15 electrons with spin and two valleys in a two-dimensional parabolic dot

N = 15 electrons with spin and two valleys have H = Σ½(pᵢ² + rᵢ²) + ΣV(rᵢⱼ) on ℝ², in oscillator units, with V = 10/r for each of 105 pair distances r. E is the ground-state energy.

Bounds are rounded outwards (lower ones down, upper ones up). Gaps come from the printed numbers.

Filling shells gives 4 × 1 + 8 × 2 + 3 × 3 = 29 for V = 0, of which 28 is internal. Keeping fractions x of the internal kinetic energy and y of the trap leaves 28√(xy).

Tangent: convexity in r² gives 1/r ≥ 3/(2 × 5.35) − r²/(2 × 5.35³). Over 105 pairs that uses 15 × 10/5.35³ = 0.97956 of the trap, so E ≥ 1 + 28√0.02044 + 1575/5.35, at least 299.39.

Pairs: give them 0.9 of the kinetic energy and 0.99 of the trap, as 1.8p²/15 + 0.99r²/30 + 10/r each. Its levels are certified to be at least 2.9224 if even and 2.9267 if odd, and the Young diagram [4³,3] allows the most even pairs, (105 + 0)/2 = 52.5. So E ≥ 1 + 28√(0.1 × 0.01) + 52.5 × 2.9224 + 52.5 × 2.9267 ≥ 308.96. Giving them everything, as Hall and Post do, yields 309.77, which is better.

Onsager: centre a countercharge 15 on the centre of mass, ρ = 0, with surface density ∝ √(7.1² − ρ²). In the plane its potential is at least 11.25π(1 − ρ²/100.82)/7.1, and its self-energy is 67.5π/7.1. Spreading each electron on a sphere of radius 7.1/√45 costs at most √45/7.1. As field energy is positive, ΣV + 0.987478 × ½Σρᵢ² ≥ 10 × (44.8009 − 14.1723) up to rounding, so E ≥ 1 + 28√0.012522 + 306.2860, at least 310.41.

From above, average the C(12, 3) determinants of least quanta at internal frequency Ω. By relative quanta q, with 1/r in units of √(πΩ/2):
q | pairs | ⟨1/r⟩ | product
0 | 3015/88 | 1 | 34.261
1 | 1005/22 | 1/2 | 22.841
2 | 180/11 | 1/2 | 8.182
3 | 90/11 | 3/8 | 3.068
4 | 45/88 | 3/8 | 0.192
The sum is 68.544, so the energy is 1 + 14(Ω + 1/Ω) + 859.072√Ω, and Ω = 0.1 gives E ≤ 414.07.

Relative to the shift 414.07 − 29, the gaps are 30% for the tangent, 27% for pairs and 27% for Onsager, so 310.41 ≤ E ≤ 414.07.

For other N:
N | free | tangent point | tangent bound | radius | Onsager | Ω | upper
7 | 10 | 4.15 | 78.19 | 5.55 | 69.70 | 0.12 | 109.52
14 | 26 | 5.25 | 265.50 | 6.95 | 272.43 | 0.1 | 367.67
16 | 32 | 5.45 | 334.61 | 7.25 | 350.50 | 0.1 | 462.58
30 | 80 | 6.75 | 980.04 | 8.95 | 1113.97 | 0.09 | 1352.83